Ground state of 22 particles with the Coulomb repulsion 1/r on a cone

22 identical classical particles lie on the cone z = ρ, ρ ≤ 1 (ρ is the distance from the z axis). Each of the 231 pairs adds v = 1/r, with r the straight-line distance. Enclose the lowest energy E₀ over all configurations.

Bounds, including the cost of any other n, are rounded outwards (lower ones down, upper ones up). Gaps come from the printed bounds.

The tangent in r² at r = 1.45 gives v ≥ 1.0344 − 0.16401r² (rounded outwards). All points lie in a ball of squared radius 1, so Σ_pairs r² ≤ 484, and E₀ ≥ 159.5. A regular 22-gon at ρ = 1 has the distances 0.285, 0.563, 0.831, 1.081, 1.31, 1.511, 1.683, 1.819, 1.919, 1.98, 2. Unrounded, they give v = 3.513, 1.775, 1.204, 0.9248, 0.7635, 0.6616, 0.5944, 0.5497, 0.5211, 0.5051, 0.5000, so E₀ ≤ 247.8.

The best of 600 numerical descents (point group C1), with its particles grouped by place on the meridian, and with distances and energies from the unrounded positions:
particles | ρ | z | azimuths φ (°) | nearest r | Σv within
1 | 0 | 0 | – | 0.71 | 0
5 | 0.502 | 0.502 | 45 117 189 261 333 | 0.59 | 13.706
16 | 1 | 1 | 0 22 45 68 90 112 135 157 180 203 225 247 270 292 315 337 | 0.389 | 118.063
Pairs between rows add 7.041 (1 with 2), 11.314 (1 with 3), 72.793 (2 with 3). The total, verified and rounded up, gives E₀ ≤ 222.917.

Let K(x, x′) = Σ_m K_m(s, s′) cos m(φ − φ′), s being the place on the meridian. If each K_m is a positive semidefinite form in a few functions of s, then Σ_ij K, with i = j included, is a sum of squares. Subtracting it and sharing the one-body terms among the pairs gives E₀ ≥ 231 min [v − 2K(x, x′) + W(x) + W(x′)] with W = −K(x, x)/21. With functions adapted to the trial configuration above, a semidefinite program picks K at sampled positions, and the minimum is then bounded rigorously on small cells that cover all positions. Its dual, the relaxed optimum, is a pair distribution that no configuration need have. The table gives its (uncertified) particle count and mean z in zones cut midway between the rows above. Gaps are relative to 22a|v′(a)| = 56.4, with a = 0.390 the median nearest distance.
functions for m = 0, 1, … | relaxed optimum | lower bound | gap | seconds
4 2 2 1 | 1.48 at ≈0, 0.34 at 0.51, 20.18 at 1 | 196.0 | 48% | 6.5
5 3 2 2 1 1 1 | 1.24 at ≈0, 3.13 at 0.46, 17.63 at 1 | 214.10 | 16% | 7.1
7 5 4 3 3 2 2 1 1 1 | 1.05 at ≈0, 4.03 at 0.46, 16.92 at 1 | 220.86 | 3.6% | 7.5
9 7 6 6 5 4 4 3 3 2 2 1 1 1 1 | 1 at ≈0, 4.55 at 0.48, 16.45 at 1 | 222.798 | 0.21% | 16
12 10 9 8 8 7 6 6 5 5 4 4 3 3 2 2 1 1 1 1 1 | 1 at ≈0, 4.58 at 0.48, 16.42 at 1 | 222.813 | 0.18% | 22

A harmonic costs nothing on a thin ring where its own sum vanishes. On the trial's largest row, the unrounded angles give Σ_ij cos m(φ − φ′) = 2×10⁻⁹, 0, 0, 0, 0.001, 5×10⁻⁷, 0, 0, 0, 8×10⁻⁷, 0.01, 0, 0, 0 for m = 1 to 14. Of the best kernel's gap of 0.104 (with shares from unrounded values), 55% is the trial's Σ_ij K, led by m = 0 (50%) and m = 5 (5%). Passing from sampled positions to whole cells loses 26%, and the rest is pairs above the minimum.

The number n of particles with z < 0.75 is 6 in the trial and 5.58 in the best kernel's relaxed optimum. Once n is fixed, pairs with two, one or no particles there can have separate minima. For n = 6 a new kernel gives 15 × 0.980208 + 96 × 0.976647 + 120 × 0.953637 ≥ 222.897. One more kernel is made for n = 0 to 5 together and one for n = 7 to 22 together (55 s in all), and each n takes the best bound from any kernel, the earlier ones included:
n | E, at least
0 to 3 | 224.252
4 | 223.696
5 | 222.987
6 | 222.897
7 | 223.584
8 | 224.601
9 to 22 | 225.628
Every ground state thus has n = 6, and any other n costs at least 0.07 more. In all, 222.897 ≤ E₀ ≤ 222.917, a gap of 0.035% against the tangent's 112%.